Weighted clusters for the transverse-field Ising ferromagnet on a 1/8-depleted simple cubic lattice, J = (−1, −1), h = 2.5

Spins 1/2 with Pauli matrices X, Y, Z sit on an infinite simple cubic lattice with 1/8 of its sites removed. Its 3D cell has seven sites (A1 to A3, B, C1 to C3), and C1(0,1,0) is C1 shifted by (0,1,0) cells. Each cell's 18 bonds form two symmetry classes:
class 1, J₁ = −1: A1–C1, A1–C1(0,1,0), A1–C2, A1–C2(1,0,0), A2–C2, A2–C2(0,0,1), A2–C3, A2–C3(0,1,0), A3–C1, A3–C1(0,0,1), A3–C3, A3–C3(1,0,0) (making a connected net)
class 2, J₂ = −1: A1–B, A1–B(0,0,−1), A2–B, A2–B(−1,0,0), A3–B, A3–B(0,−1,0) (making a connected net)
H = Σ J ZᵢZⱼ − h Σ Xᵢ counts each bond once, with h = 2.5. Bound the ground-state energy per site, e.

Bounds are rounded outwards (lower ones down, upper ones up). Gaps and percentages come from the printed numbers.

Let z₁, z₂ be the means of ⟨ZZ⟩ over each class and x(A), x(B), x(C) those of ⟨X⟩ over each letter's sites. Then e = −(12/7)z₁ − (6/7)z₂ − (15/14)x(A) − (5/14)x(B) − (15/14)x(C). A site's X term anticommutes with its half of its bonds, of norm 3 at an A site, 3 at a B site and 2 at a C site. Their squares add, so e ≥ −(3/7)√(2.5² + 3²) − (1/7)√(2.5² + 3²) − (3/7)√(2.5² + 2²) ≥ −3.6036.

Any state bounds e from above. These repeat a unit along the given cell vectors, perhaps with commuting or disjoint gates on top, so that interval arithmetic can evaluate them on the infinite lattice.
optimized unit | repeated by | e ≤
seven unentangled spins | (1,0,0) (0,1,0) (0,0,1) | −3.1955
seven spins with 18 commuting gates exp(−iθSᶻSᶻ), one a bond, in local axes | (1,0,0) (0,1,0) (0,0,1) | −3.2038
one 14-site cluster | (1,0,0) (0,1,0) (0,0,2) | −3.2003
one 14-site cluster joined by two 4-site and two 3-site gates | (1,0,0) (0,1,1) (0,1,−1) | −3.2033

For Anderson's cluster bound, spread one cell's total couplings, −12 for z₁, −6 for z₂, −7.5 for x(A), −2.5 for x(B) and −7.5 for x(C), over the matching terms in a cluster, to make an operator W. Averaged over its symmetry copies, ⟨W⟩ = 7e in the ground state, so e ≥ λ/7 for its lowest eigenvalue λ. The weights can be tuned, and other terms added with weights that cancel over equivalent places, since neither changes that average. These are five of 38 clusters tried with tuned weights, each the best trade-off of bound and simplicity in its size range, except II, picked as a weaker contrast:
I, a square with two of its 14 neighbours: A1, B, A2, C2, A1(−1,0,0), A2(0,0,−1)
II, a class-2 bond with four of its ten neighbours: A1, B, C1, C2, C1(0,1,0), C2(1,0,0)
III, a class-2 bond with six of its ten neighbours: A1, B, A1(0,0,1), B(0,0,−1), C1, C2, C1(0,1,0), C2(1,0,0)
IV, A1 with its six neighbours and four further sites: A1, B, B(0,0,−1), C1, C2, C1(0,1,0), C2(1,0,0), A1(1,0,0), A1(−1,0,0), A1(0,1,0), A1(0,−1,0)
V, C1 with its four neighbours and eight further sites: C1, A1, A3, A1(0,−1,0), A3(0,0,−1), B, B(0,−1,0), B(0,0,−1), B(0,−1,−1), C1(0,1,0), C1(0,−1,0), C1(0,0,1), C1(0,0,−1)

The table has certified lower bounds on e, with the number of free weights in brackets. The gap is from a row's best bound to the best trial state's energy, relative to that energy's magnitude, 3.2038.
cluster | sites | bonds by class | equal weights | tuned weights | added pair terms | added three-site terms | gap | seconds
I | 6 | 4+2 | −3.2767 | −3.2439 (2) | −3.2377 (10) | −3.2376 (33) | 1.1% | 0.2
II | 6 | 4+1 | −3.2553 | none free | none free | none free | 1.6% | <0.1
III | 8 | 4+3 | −3.3874 | −3.2212 (4) | −3.2209 (11) | −3.2205 (34) | 0.52% | 0.8
IV | 11 | 8+2 | −3.4279 | −3.2133 (2) | −3.2131 (4) | −3.2131 (6) | 0.29% | 2
V | 13 | 8+8 | −3.2956 | −3.2126 (2) | −3.2108 (7) | not run | 0.22% | 8
On V, tuned weights close 90% of the gap from −3.2956 and added pair terms 2.0%.

Number the sites of III from 1 to 8. Each row's terms share its weight evenly.
for | terms | equal weight | mean in a ground state of that W | tuned weight
z₁ | 1–5, 1–6, 1–7, 1–8 | −12 | 0.778 | −12
z₂ | 1–2 | −2 | 0.789 | −3
z₂ | 1–4 | −2 | 0.767 | −2.7
z₂ | 2–3 | −2 | 0.421 | −0.3
x(A) | 1 | −3.75 | 0.320 | −7.5
x(A) | 3 | −3.75 | 0.904 | 0
x(B) | 2 | −1.25 | 0.537 | −1.4
x(B) | 4 | −1.25 | 0.600 | −1.1
x(C) | 5, 6, 7, 8 | −7.5 | 0.588 | −7.5
Equal weights let x(A) be 0.320 on site 1 but 0.904 on the equivalent site 3. Tuning gives these two terms the weights −7.5 and 0, and both means become 0.488 in a mixture of the tuned W's lowest states. With these rounded weights, interval Cholesky factorization proves W ≥ −22.5491, so e ≥ −3.2213. The table's −3.2212 comes from a separate certificate, with the weights tuned to seven decimals.

The best lower bound is the table's entry for V with added pair terms, whose certificate isn't printed. So −3.2108 ≤ e ≤ −3.2038, which is 0.0083 to 0.0153 below the unentangled state's −3.1955. Quantum Monte Carlo on 1512 sites at temperature 1/10 gives an uncertified −3.2039 ± 0.0007.
uncertified mean | optimum of cluster V | best trial state | difference × coefficient in e
z₁ | 0.7174 | 0.7280 | −0.0182
z₂ | 0.7907 | 0.8036 | −0.0111
x(A) | 0.4721 | 0.4556 | 0.0177
x(B) | 0.4525 | 0.4318 | 0.0074
x(C) | 0.5934 | 0.5829 | 0.0113
The last column adds up to 0.0071, which differs from cluster V's gap of 0.0070 owing to rounding.

Retuning cluster IV, without added terms, at other values of h gives these bounds, beside some of its uncertified means:
h | e ≥ | x(A) | x(B) | x(C)
1 | −2.6728 | 0.17 | 0.17 | 0.25
1.5 | −2.7998 | 0.26 | 0.26 | 0.37
2 | −2.9789 | 0.36 | 0.35 | 0.48
3 | −3.5113 | 0.61 | 0.62 | 0.73
3.5 | −3.8783 | 0.75 | 0.79 | 0.85
4.5 | −4.7489 | 0.89 | 0.93 | 0.95
Used as a trial state at another h, the original ground state has energy e + (−(3/7)x(A) − (1/7)x(B) − (3/7)x(C))(h − 2.5), which can't be below that row's bound. Since e ≤ −3.2038, h = 3 gives (3/7)x(A) + (1/7)x(B) + (3/7)x(C) ≤ (−3.5113 + 3.2038)/(−0.5) ≤ 0.615 and h = 2 gives (3/7)x(A) + (1/7)x(B) + (3/7)x(C) ≥ (−2.9789 + 3.2038)/0.5 ≥ 0.449.